Searching for the best lower bound from a fixed number of operators: 6 electrons in 5 orbitals of sulfine

Sulfine (CH₂OS, SMILES C=S=O). Bond lengths in Å: C–S 1.63; S–O 1.46; C–H5 1.07. We keep 6 electrons in 5 delocalized RHF/def2-SVP orbitals, named by their main parts, and freeze the other 26. Filled in the mean field: 1 = σ(C–H5), 2 = p(O) + π(C–S), 3 = p(O) − π(C–S). Empty: 4 = π*(C–S–O), 5 = σ*(C–H5).

Let a_p and b_p remove an up and a down electron from orbital p, and E_pq = a_p†a_q + b_p†b_q. Then H = Σ h_pq E_pq + ½ Σ (pq|rs) (E_pq E_rs − δ_qr E_ps) is defined by these rounded integrals, with h_pq = h_qp and (pq|rs) = (qp|rs) = (rs|pq). Any others are set to zero. That can drop small repulsion integrals. With that and the rounding, this H is only a model of the active space. Energies are in millihartree.
h11 = −2553, h22 = −2138, h33 = −2028, h44 = −1885, h55 = −1618, h15 = −158, h23 = 7, h24 = −72, h34 = 107
(11|11) = 706, (11|22) = 236, (11|33) = 327, (11|44) = 365, (11|55) = 643, (22|22) = 459, (22|33) = 378, (22|44) = 355, (22|55) = 230, (33|33) = 386, (33|44) = 374, (33|55) = 319, (44|44) = 409, (44|55) = 357, (55|55) = 643
(12|12) = 3, (13|13) = 16, (14|14) = 23, (15|15) = 151, (23|23) = 122, (24|24) = 70, (25|25) = 2, (34|34) = 114, (35|35) = 10, (45|45) = 16
(11|15) = 10, (11|23) = −62, (11|24) = 38, (11|34) = −122, (22|15) = 25, (22|23) = 85, (22|24) = 9, (22|34) = 85, (33|15) = 55, (33|23) = 25, (33|24) = 35, (44|15) = 74, (44|23) = −28, (44|34) = −32, (55|15) = −11, (55|23) = −61, (55|24) = 35, (55|34) = −117
(12|13) = −6, (12|14) = 7, (12|25) = 2, (12|35) = −4, (12|45) = 5, (13|14) = −19, (13|25) = −4, (13|35) = 10, (13|45) = −14, (14|25) = 5, (14|35) = −13, (14|45) = 17, (15|23) = −23, (15|24) = 9, (15|34) = −39, (23|24) = 53, (23|34) = 75, (24|34) = −15, (25|35) = −4, (25|45) = 5, (35|45) = −12

E₀ is the lowest energy of this finite-basis H for 6 electrons with total spin 0. ⟨H⟩ is linear in the moments γ_pq = ⟨E_pq⟩ and Γ(pq|rs) = ⟨E_pq E_rs⟩ − δ_qr γ_ps, the spin-free one- and two-electron reduced density matrices (RDMs). As H is real, we can take the state to be real, with γ_pq = γ_qp and Γ(pq|rs) = Γ(rs|pq) = Γ(qp|sr). Minimizing ⟨H⟩ over all values of the moments that meet a chosen set of necessary conditions is a semidefinite program, and gives a lower bound (the variational 2-RDM method, or bootstrap).

Our operators are the excitations E_pq, the triplet excitations M_pq = √6 b_p†a_q, the singlet pairs S_pq = b_q a_p + b_p a_q, the triplet pairs T_pq = √6 a_q a_p, the hole pairs S† and T†, and c_p = √2 a_p and c†. The square roots only clear fractions. Averaging a state over all directions of its spin leaves γ and Γ unchanged, so we always do so, for trial states too. Then γ and Γ determine the averages of our operators' products. Normal ordering gives
⟨E_pq†E_rs⟩ = δ_pr γ_qs + Γ(qp|rs)
⟨M_pq†M_rs⟩ = 3δ_pr γ_qs − Γ(qp|rs) − 2Γ(qs|rp)
⟨S_pq†S_rs⟩ = Γ(pr|qs) + Γ(ps|qr)

The N-representability conditions that we impose are:
- Sum rules, two for the number of electrons and one for the total spin: Σ γ_pp = 6, Σ_r Γ(pq|rr) = 5γ_pq and Σ_r Γ(pr|rq) = −γ_pq.
- Box bounds: 0 ≤ γ_pp ≤ 2, 0 ≤ Γ(pp|qq) ≤ 4, and any other γ is within ±1 and Γ within ±2.
- ⟨A†A⟩ ≥ 0 for each single operator A above.
- The square O†O has ⟨O†O⟩ ≥ 0 for every real combination O of the operators in a chosen basis, so that their moment matrix ⟨A†B⟩ is positive semidefinite. It has a block for each type of operator, and the constant 1 counts as type E. Complete blocks give the P (S, T), Q (S†, T†) and G (E, M) conditions.

This H is small enough to diagonalize, so we do that first. To make a trial state, we take the main kets of the exact lowest state, and optimize and round their amplitudes. This trial state, which we don't normalize, gives an upper bound. In its kets, pq creates the singlet pair a_p†b_q† + a_q†b_p†, and pp creates a_p†b_p†.
ψ = 200|11 22 33⟩ − 47|11 22 44⟩ − 17|22 33 55⟩ − 11|11 33 44⟩ − 8|11 23 44⟩ − 5|11 24 33⟩ − 4|13 22 45⟩ + 4|22 44 55⟩ − 3|11 22 34⟩ − 3|22 33 44⟩ + |12 33 45⟩ + |15 22 34⟩ + |23 44 55⟩
Its energy is U ≈ −8452.869, and its correlation energy, counted from its first ket, is 48. The orbitals hold 1.98, 1.99, 1.89, 0.12 and 0.02 electrons. By the gap we mean U minus the lower bound, and by a gain or loss a rise or fall of the lower bound. We also solve with complete blocks beforehand, and use that bound and E₀ to judge our progress and decide when to stop.

We start with the operators that act only within orbitals {1, 3, 4, 5} or {2}:
Complete blocks: c, c†
Block E: all but E12, E21, E23, E24, E25, E32, E42 and E52
Block M: all but M12, M21, M23, M24, M25, M32, M42 and M52
Block S: all but S12, S23, S24 and S25
Block S†: all but S12†, S23†, S24† and S25†
Block T: all but T12, T23, T24 and T25
Block T†: all but T12†, T23†, T24† and T25†
The bound is then −10966.

We may add 10 operators, and want the smallest gap. We first choose them greedily. At each step we look for single operators or small groups that would rule out the current minimizer, and shortlist them, mainly by cheap estimates that use ψ. We try each candidate by solving again, and keep the one that raises the bound most per operator. Those that we show or work through are picked afterwards: the winner, and a sample that favours large gains and violations. Choices are made before rounding, and ties or very near ties are broken arbitrarily. Gains, losses and computed bounds follow from the rounded gaps, so a very small gain or loss shows as zero. Moments, matrix entries, weights and other diagnostics are each rounded from unrounded values, so they can disagree in the last digits, or show as zero when small. Numbers are computed in floating point unless they are called proved. Proved bounds are rounded outwards, and the windows between them come from the printed numbers, as do percentages. By the minimizer we mean the optimal moments, taken near their analytic centre if they aren't unique.

The dual solution is a certificate: it writes ⟨H⟩ as the bound plus nonnegative terms, such as weighted squares. A term's slack is its value in ψ, so the slacks add up to the gap and show where the bound, or ψ, falls short. In a tight certificate, an operator's square can therefore have a large weight only if the operator nearly annihilates ψ. A certificate's split into squares isn't unique, so squares that we quote in different places can come from different splits. In tables, O combines the new operators, and perhaps some already in the basis, so that its square has a negative average at the minimizer.

Step 1. The gap is 2513. We try 35 candidates, and show 10.
Terms with most slack, taking at most one from each block: 234(2 + Γ(22|23)) has 472; 150(2 + Γ(23|43)) has 298; 140(2 + Γ(23|34)) has 286.
The off-diagonal moments that lower the minimizer's energy most, relative to ψ, are Γ(22|23) = −2 (0.02 in ψ; coefficient 170 in ⟨H⟩, counting every term with this moment), Γ(23|34) = −2 (0.05 in ψ; coefficient 150 in ⟨H⟩) and Γ(23|43) = −2 (−0.01 in ψ; coefficient 150 in ⟨H⟩).
add | O | ⟨O†O⟩ | in ψ | gain
E32 | E32 + 0.8 E34 − 0.7 E55 | −6.3 | 0.20 | 1715
M12 | M12 + 0.7 M35 − 0.7 M45 | −17 | 0.1 | 431
M12, M21, M25 | M13 + M31 + 0.8 M12 + 0.8 M21 + 0.8 M25 | −56 | 0.3 | 1110
M21 | M21 − 0.7 M14 + 0.7 M35 | −16 | <0.1 | 448
M23 | M23 + 0.7 M11 − 0.7 M22 | −17 | <0.1 | 1150
M24 | M22 + M24 | −14 | 0.1 | 613
M32 | M32 − M33 | −12 | 0.2 | 1028
S23 | S23 − 0.8 S15 − 0.8 S55 | −11 | 1.9 | 628
S24 | S15 + S24 | −7.7 | 0.11 | 619
S24† | S22† − S24† | −9.3 | 0.02 | 758
We keep E32, which moves an electron from p(O) + π(C–S) to p(O) − π(C–S).

Step 2. The gap is 798. We try 36 candidates, and show 11.
Slack in each block or other part of the certificate, leaving out any that rounds to zero: box bounds 712, E 67, M 3, S 1, S† 2, c† 13.
Terms with most slack: 62(2 − Γ(24|44)) has 124; 44(2 − Γ(22|24)) has 91; the square of E11 + 0.99 E55 − 0.94 E32 − 3.04 + … with weight 162 has 67.
(a) The minimizer has Γ(15|42) = −2 (0.00 in ψ; coefficient 18 in ⟨H⟩), Γ(12|45) = −2 (−0.01 in ψ; coefficient 10 in ⟨H⟩), Γ(11|44) = 0.96, Γ(14|41) = −0.48, Γ(22|55) = 0.04 and Γ(25|52) = −0.02. For O = S25 + 0.9 S14,
⟨O†O⟩ = [Γ(22|55) + Γ(25|52)] + 0.81[Γ(11|44) + Γ(14|41)] + 1.8[Γ(12|45) + Γ(15|42)] = 0.02 + 0.39 − 7.20 = −6.79, against 0.11 in ψ.
Adding S25 would constrain Γ(15|42), Γ(25|54), Γ(12|45), Γ(12|35) and Γ(25|53), whose box-bound terms have slack 36 + 35 + 20 + 16 + 8 = 115. It gains 106.
(b) The minimizer has Γ(24|43) = 2 (−0.02 in ψ; coefficient −30 in ⟨H⟩), γ44 = 0.49, γ55 = 0.02, Γ(15|43) = −0.01, Γ(15|51) = 0.00, Γ(24|42) = −0.42 and Γ(34|43) = −0.02. For O = E24 + 0.7 E15 − 0.6 E34,
⟨O†O⟩ = [γ44 + Γ(24|42)] + 0.49[γ55 + Γ(15|51)] + 0.36[γ44 + Γ(34|43)] + 1.4Γ(15|42) − 1.2Γ(24|43) − 0.84Γ(15|43) = 0.07 + 0.01 + 0.17 − 2.80 − 2.40 + 0.01 = −4.94, against 0.10 in ψ.
Adding E24 would constrain Γ(24|44), Γ(22|24), Γ(24|34), Γ(24|43) and 3 more, whose box-bound terms have slack 124 + 91 + 58 + 36 + 83 = 392. It gains 450.
(c) The minimizer has Γ(22|24) = 2 (−0.05 in ψ; coefficient 18 in ⟨H⟩), γ22 = 1.93, γ24 = −0.20, Γ(22|22) = 1.90 and Γ(22|44) = 0.84. For O = M22 + M24,
⟨O†O⟩ = [3γ22 − 3Γ(22|22)] + [3γ44 − 2Γ(22|44) − Γ(24|42)] + 2[3γ24 − 3Γ(22|24)] = 0.09 + 0.21 − 13.20 = −12.90, against 0.1 in ψ.
Adding M24 would constrain Γ(24|44), Γ(22|24), Γ(24|34), Γ(12|41) and 7 more, whose box-bound terms have slack 124 + 91 + 58 + 44 + 195 = 512. It gains 444.
Gains from other candidates: M12 → 224; M21 → 203; M23 → 135; M42 → 357; S23 → 114; S24 → 368; S12† → 135; S24† → 408.
We keep E24, which moves an electron from π*(C–S–O) to p(O) + π(C–S). Since E24 puts an electron into the nearly full p(O) + π(C–S), it nearly annihilates ψ, and its square averages to only 0.011 there. The new certificate has E24 in the square of E24 + 0.31 E11 + 0.28 E33 − 1.1 + …, with weight 110, and its cross terms with E24 supply 68 of the coefficient 76 of Γ(11|24) in ⟨H⟩.

Steps 3 to 9, showing only what we keep:
step | gap | add | O | ⟨O†O⟩ | in ψ | gain
3 | 348 | M12 | M12 − M45 | −12 | 0.1 | 154
4 | 193.9 | E25 | E25 − 0.7 E31 + 0.6 E54 | −4.8 | 0.10 | 119.8
5 | 74.1 | E23 | E23 + 0.8 E34 | −0.68 | 0.065 | 50.6
6 | 23.45 | S23† | S23† + 0.9 S34† | −0.18 | 0.012 | 9.61
7 | 13.84 | E21 | E21 − E35 | −1.0 | 0.01 | 4.82
8 | 9.02 | E42 | E15 + 0.9 E24 + 0.2 E42 + 0.2 E51 − 0.1 E43 | −0.045 | 0.069 | 4.61
9 | 4.41 | S24† | S15† + S24† | −0.046 | 0.0042 | 1.40

With 9 operators added, the bound is −8455.88 and the gap is 3.01. We stop here, because the gap is already small enough. From now on we allow only 9 operators, instead of 10.

Later choices can make earlier ones redundant, so we next try swaps. We take out each of the added operators in turn, try up to 20 likely others in its place, and list the best of them. For up to seven rounds we make the best swap, unless it gains very little. After the first round, a table may show only the best swap and a random sample of the others.

Swap 1. The gap is 3.01.
Slack by part: single operators 0.01, E 2.08, M 0.51, S 0.09, S† 0.23, T† 0.09.
Terms with most slack: the square of E45 + 0.48 E13 − 0.36 E31 − 0.15 E54 + … with weight 75 has 1.0; the square of M22 + 0.82 M33 + 0.76 M44 + 0.32 M55 + … with weight 77 has 0.38.
Off the diagonal, the energy is lowered most by Γ(15|15) = −0.182 (−0.168 in ψ; coefficient 151 in ⟨H⟩), Γ(15|34) = 0.071 (0.057 in ψ; coefficient −78 in ⟨H⟩), Γ(15|33) = −0.009 (0.000 in ψ; coefficient 110 in ⟨H⟩) and Γ(14|25) = −0.08 (−0.01 in ψ; coefficient 10 in ⟨H⟩).
take out | gap without it | put in | gap then
E21 | 7.81 | S25† | 3.25
E23 | 14.97 | M23 | 2.934
E24 | 7.18 | M24 | 4.98
E25 | 39.0 | S12† | 3.38
E32 | 8.42 | S12† | 3.92
E42 | 5.52 | M42 | 4.12
M12 | 3.01 | M42 | 2.617
S23† | 9.02 | M24 | 6.48
S24† | 4.41 | M42 | 3.47
Without M12, the minimizer has Γ(14|25) = −0.08 (−0.01 in ψ; coefficient 10 in ⟨H⟩) and Γ(15|15) = −0.182 (−0.168 in ψ; coefficient 151 in ⟨H⟩). For A = M15, B = M51, C = M42 and D = M43,
⟨A†A⟩ = 3γ55 − 2Γ(11|55) − Γ(15|51) = 0.0541
⟨A†B⟩ = −3Γ(15|15) = 0.545, ⟨B†B⟩ = 3γ11 − 2Γ(11|55) − Γ(15|51) = 5.94
⟨A†C⟩ = −2Γ(14|25) − Γ(15|24) = 0.179, ⟨B†C⟩ = −2Γ(12|45) − Γ(15|42) = 0.01, ⟨C†C⟩ = 3γ22 − 2Γ(22|44) − Γ(24|42) = 5.63
⟨A†D⟩ = −2Γ(14|35) − Γ(15|34) = −0.150, ⟨B†D⟩ = −2Γ(13|45) − Γ(15|43) = −0.05, ⟨C†D⟩ = 3γ23 − 2Γ(23|44) − Γ(24|43) = 0.00, ⟨D†D⟩ = 3γ33 − 2Γ(33|44) − Γ(34|43) = 5.63
So O = A − 0.1B − 0.03C + 0.03D has ⟨O†O⟩ = −0.0047, against 0.0059 in ψ.
We swap M12 for M42.

Swap 2. The gap is 2.617.
take out | gap without it | put in | gap then
E21 | 38.8 | S25† | 2.701
E23 | 22.91 | M23 | 2.651
E24 | 30.3 | M24 | 3.35
E25 | 18.89 | S12† | 2.747
E32 | 7.52 | S12† | 3.47
E42 | 4.12 | M24 | 3.57
M42 | 3.01 | M24 | 2.775
S23† | 8.90 | M24 | 5.29
S24† | 3.47 | M24 | 3.15
These swaps would gain very little, if anything, so we stop.

A greedy search favours the blocks that it has already opened. So for each block that lacks more than 5 operators at the start, we also try filling it first, and using the others only once it stops gaining. In both stages we undo any last steps that gain little per operator. These are the operators picked, with the gap after each:
Block E first: E32 → 798; E24 → 348; E21 → 212.0; E25 → 75.7; E23 → 19.97; E42 → 11.68; E12 → 9.23; E52 → 8.81; S23† → 3.68.
Block M first: M23 → 1363; M24 → 754; M25 → 426; M12 → 47.3; M21 → 25.63; M42 → 18.19; M32 → 13.61; M52 → 12.92; E23 → 7.43.
We also try a beam search, with a tighter shortlist. It extends each basis by only its most promising candidates, and keeps the best four such bases of each size, counting those with equal gaps as one. It picks these, with the gap after each: E23 → 825; E24 → 345; M12 → 199.3; M25 → 47.4; S23† → 16.69; M42 → 13.02; E21 → 7.72; E32 → 5.78; E42 → 3.63.

We can also work downwards, by completing blocks and then repeatedly dropping the new operators that the certificate needs least, until few enough are left:
blocks completed | new operators | gap with them all | left after pruning | gap
all | 32 | 1.947 | E21, E24, E32, E42, M23, M24, M42, S23†, S24† | 4.41

The best choice that we kept is E21, E23, E24, E25, E32, E42, M42, S23† and S24†, with a gap of 2.617 against the greedy 3.01. It has 8 operators in common with the greedy choice.

Completing every block, which gives all of P, Q and G, would leave a gap of 1.947. Adding the T1 and T2 conditions as well, ⟨O†O + OO†⟩ ≥ 0 for every cubic O, would leave 0.289.

The sum-of-squares certificate for the conditions that we chose, rounded to rational numbers and verified in exact arithmetic, proves E₀ ≥ −8455.486. These are some of its main squares:
weight | operator | slack
383 | E15 − 0.36 E55 − 0.34 E11 + 0.54 + … | 0.33
141 | E55 + 0.99 E11 − 0.68 E34 − 1.76 + … | 0.17
122 | S22† − 0.29 S24† + 0.17 S33† + 0.11 S44† + … | 0.03
85 | M15 + 0.36 M33 + 0.36 M22 + 0.32 M44 + … | 0.23
71 | M22 + 0.78 M44 + 0.65 M33 + 0.48 M55 + … | 0.26
28 | E34 + 0.25 E43 − 0.24 E23 + 0.44 + … | 0.02
The sum E11 + E55 counts the electrons in σ(C–H5) and σ*(C–H5) together, and that number fluctuates much less than its parts: its variance is 0.00084 in ψ, against 0.030 for E55 alone.
The sum E11 + E55 counts the electrons in σ(C–H5) and σ*(C–H5) together, and that number fluctuates much less than its parts: its variance is 0.00084 in ψ, against 0.031 for E11 alone.
To see why S22† and S44† go together, note that S22†|11 33 44⟩ = S44†|11 22 33⟩. These kets have amplitudes −11 and 200 in ψ, so they cancel in S22† + 0.055 S44†. Its square averages to 0.00008 in ψ, against 0.011 for S22† alone.

With the trial state, we have proved −8455.486 ≤ E₀ ≤ −8452.868, a window of 2.618, or 5.5% of ψ's correlation energy. Our earlier diagonalization gave E₀ ≈ −8453.146, so the lower bound is off by 2.340 and the upper by 0.278.